Local energies of the spin-½ compass two-leg ladder with a field along z

Each cell n ∈ ℤ has spins aₙ and bₙ of length ½ (ħ = 1), and

H = Σₙ [aˣₙaˣₙ₊₁ + bˣₙbˣₙ₊₁ + 0.5 aᶻₙbᶻₙ − 0.5 (aᶻₙ + bᶻₙ)].

Bound the ground-state energy per cell, e, by Barta's inequality with Jastrow functions.

Bounds are rounded outwards (lower ones down, upper ones and ⟨H⟩ up). Gaps come from the printed bounds.

Turning a₁, b₁, a₃, b₃, … by π about z leaves no positive off-diagonal element. The ground state is then nonnegative, so for any ψ > 0, e is an average of the local energy Hψ/ψ per cell over configurations, and at least its minimum. A pattern lists the sites in the order a₁, b₁, a₂, … and repeats.

For ψ = 1 the local energy is −0.875 on ↑↑, −0.625 on ↑↓, 0.125 on ↓↓, −0.75 on ↑↑↑↓ and −19/24 on ↑↑↑↑↑↓, and a search of all patterns finds nothing lower than −0.875.

For ψ = Πₙ u^(aᶻₙ + bᶻₙ), lowering aᶻₙ and lowering aᶻₙ₊₁ multiplies ψ by u⁻²; lowering aᶻₙ and raising aᶻₙ₊₁, by 1; lowering bᶻₙ and lowering bᶻₙ₊₁, by u⁻²; lowering bᶻₙ and raising bᶻₙ₊₁, by 1.

pattern | local energy | at u = 5/4
↑↑ | −0.375 − 0.5u⁻² | −0.6950
↑↓ | −0.125 − 0.25(u⁻² + u²) | −0.6756
↓↓ | 0.625 − 0.5u² | −0.1563
↑↑↑↓ | −0.5 − 0.25u⁻² | −0.6600
↑↑↑↑↑↓ | −11/24 − (1/3)u⁻² | −0.6717

Each piece of the local energy depends on at most three consecutive spins, so a configuration is a path through overlapping words, and the lowest is a cycle. The table shows a few, including the lowest from a search of them all, the pattern ↑↑, so e ≥ −0.695.

For ψ = Πₙ u^(aᶻₙ + bᶻₙ) v^(2 (aᶻₙbᶻₙ + bᶻₙaᶻₙ₊₁)), lowering aᶻₙ and lowering aᶻₙ₊₁ multiplies ψ by u⁻² v^(−2bᶻₙ₋₁ − 4bᶻₙ − 2bᶻₙ₊₁); lowering aᶻₙ and raising aᶻₙ₊₁, by v^(−2bᶻₙ₋₁ + 2bᶻₙ₊₁); lowering bᶻₙ and lowering bᶻₙ₊₁, by u⁻² v^(−2aᶻₙ − 4aᶻₙ₊₁ − 2aᶻₙ₊₂); lowering bᶻₙ and raising bᶻₙ₊₁, by v^(−2aᶻₙ + 2aᶻₙ₊₂).

pattern | local energy | at u = 16/11, v = 21/22
↑↑ | −0.375 − 0.5u⁻²v⁻⁴ | −0.6597
↑↓ | −0.125 − 0.25(u⁻²v⁴ + u²v⁴) | −0.66222
↓↓ | 0.625 − 0.5u²v⁻⁴ | −0.6492
↑↑↑↓ | −0.5 − 0.25u⁻² | −0.6182

With words of five spins, the search finds no cycle below the pattern ↑↓, so e ≥ −0.6623.

A matrix-product state of bond dimension 32 gives e ≤ −0.6090. Each row below optimizes one factor for every product of z components of its type. Distances count places in the order above. The factors printed above were simplified, so a row of the same type can do better. A gap is the distance to −0.6090 as a fraction of |e| ≈ 0.6090.

products | factors | e ≥ | gap | some lowest patterns | ⟨H⟩ in ψ | time
one site | 2 | −0.685 | 12% | ↑↑, ↑↓, ↓↑ | −0.583 | 0.01 s
pairs, distance ≤ 1 | 4 | −0.661 | 8.5% | ↑↑, ↑↓, ↓↑ | −0.5999 | 0.01 s
pairs, distance ≤ 2 | 6 | −0.631 | 3.6% | ↑↑, ↓↓, ↑↑↑↓ | −0.6067 | 0.02 s
pairs, distance ≤ 3 | 8 | −0.631 | 3.6% | ↑↑, ↓↓, ↑↑↑↓ | −0.6065 | 0.02 s
pairs, distance ≤ 4 | 10 | −0.627 | 3.0% | ↑↑, ↑↑↑↓↑↓, ↑↑↓↑↓↑ | −0.6071 | 0.05 s
pairs, distance ≤ 5 | 12 | −0.627 | 3.0% | ↑↑, ↑↑↑↓↑↓, ↑↑↓↑↓↑ | −0.6071 | 0.2 s
pairs, distance ≤ 6 | 14 | −0.626 | 2.8% | ↑↑, ↑↑↑↓, ↑↑↓↑ | not computed | 1 s
degree ≤ 4, distance ≤ 2 | 8 | −0.629 | 3.3% | ↑↑, ↑↑↑↓, ↑↑↓↑ | −0.6074 | 0.02 s
degree ≤ 4, distance ≤ 3 | 16 | −0.629 | 3.3% | ↑↑, ↑↑↑↓, ↑↑↓↑ | −0.6075 | 0.07 s

So local energies and that state give −0.626 ≤ e ≤ −0.6090. The lower bound comes from the optimized factors of the row “pairs, distance ≤ 6”, by a separate certificate that is not printed. For comparison, locally translation-invariant density matrices on eight spins give e ≥ −0.6183 (0.6 s), a gap of 0.0093, which is 1.8 times narrower than the 0.0170 of local energies. Altogether, with those density matrices, −0.6183 ≤ e ≤ −0.6090.